An electron around a charged core in a spherical shell with a Neumann wall: local-energy bounds

In effective atomic units, H = −½∇² − 0.0625/r⁴ + 1/r acts in the 3D continuum region 0.5 < r < 1, with ψ = 0 at r = 0.5 and ∂ψ/∂r = 0 at r = 1. The core's polarizability is 0.125. Bound E, the second level with ℓ = 0, from both sides. Levels are counted within that sector.

Bounds, including intermediate ones, are rounded outwards (lower ones down, upper ones up). Gaps and shortfalls come from the printed numbers.

Since −0.0625/r⁴ + 1/r ≥ 0.9375, and the second level without it is at least 42.39, E ≥ 43.32.

Put r = 0.5 + ½x and write the radial function as f(x)/r. On 0 < x < 1,
  Hf = [−(2 + 8x + 12x² + 8x³ + 2x⁴)f″ + (1 + 6x + 6x² + 2x³)f]/(1 + 4x + 6x² + 4x³ + x⁴).
The boundary conditions are f(0) = 0 and f′(1) = ½f(1). Any such f with one simple node and a bounded local energy e = Hf/f is the second eigenfunction of H − e, with eigenvalue 0, so E lies between the extremes of e. The node is put at x = 2/3. For e to stay finite, f needs f″(0) = 0 and f″(2/3) = 0.

The simplest choice is f = 232x − 1316x³ + 1497x⁴ − 459x⁵ = x(2 − 3x)(116 + 174x − 397x² + 153x³). Then e = (8012 + 26334x + 24239x² − 6089x³ − 17700x⁴ − 5996x⁵ + 306x⁶)/(116 + 638x + 995x² + 73x³ − 958x⁴ − 496x⁵ + 215x⁶ + 153x⁷), which is least near x = 0.75 and greatest at x = 0, so 38.7 ≤ E ≤ 2003/29.

Degree 6 allows:
  f = x(2 − 3x)(28 + 42x − 51x² − 46x³ + 39x⁴) = 56x − 228x³ + 61x⁴ + 216x⁵ − 117x⁶,
  f′ = 56 − 684x² + 244x³ + 1080x⁴ − 702x⁵,
  f″ = −1368x + 732x² + 4320x³ − 3510x⁴,
  (1 + 4x + 6x² + 4x³ + x⁴)·Hf = 2792x + 9816x² + 2028x³ − 26575x⁴ − 27666x⁵ + 7185x⁶ + 20156x⁷ + 6750x⁸ − 234x⁹,
  e = (1396 + 7002x + 11517x² + 3988x³ − 7851x⁴ − 8184x⁵ − 2198x⁶ + 78x⁷)/(28 + 154x + 285x² + 114x³ − 255x⁴ − 282x⁵ − x⁶ + 110x⁷ + 39x⁸).
Expand both polynomials in x^j(1 − x)^(8 − j):
j | numerator | denominator | ratio
0 | 1396 | 28 | 49.9
1 | 18170 | 378 | 48.1
2 | 99619 | 2147 | 46.4
3 | 298308 | 6626 | 45.0
4 | 527634 | 11940 | 44.2
5 | 553878 | 12496 | 44.3
6 | 324909 | 7056 | 46.0
7 | 88950 | 1824 | 48.8
8 | 5748 | 192 | 29.9
The denominators are positive, so f has no other zero and e is a weighted mean of the ratios. Rows 8 and 0 prove 29.9 ≤ E ≤ 49.9.

The next level in the sector is Δ ≈ 79.0 higher. Polynomials that share a numerical solution's node, near x = 0.6828, are fitted to flatten e about its energy. Checked exactly, they give:
degree | lower | upper | gap/Δ | seconds
7 | 42.9 | 44.1 | 0.015 | 0.01
9 | 43.493 | 43.519 | 3.3e-4 | 0.02
11 | 43.50602 | 43.50642 | 5.1e-6 | 0.03
13 | 43.5062204 | 43.5062252 | 6.1e-8 | 0.04

At E ≈ 43.51 the eigenfunction's series begins x − 3.54x³ + 0.0833x⁴ + 3.56x⁵, and f/56 begins x − 4.07x³ + 1.09x⁴ + 3.86x⁵. The printed f of degree 6 has ⟨r⟩ ≈ 0.7614, against 0.7558 for the eigenfunction (both uncertified). Its bounds are 0.25 Δ apart, while its mean energy is only 6.2e-4 Δ below E (from unrounded values). With the node held at 2/3, the fit of degree 13 gives only 37.5 ≤ E ≤ 46.4, a gap of 0.11 Δ. The comparison bound falls short of the best upper bound by 0.0024 Δ (potential's minimum).

Local-energy bounds on the lowest level at four values of ℓ:
ℓ | lower | upper
0 | 3.759 | 3.760
1 | 5.163 | 5.164
2 | 7.949 | 7.950
3 | 12.077 | 12.078
So E lies above the lowest levels of ℓ = 0, 1, 2 and 3.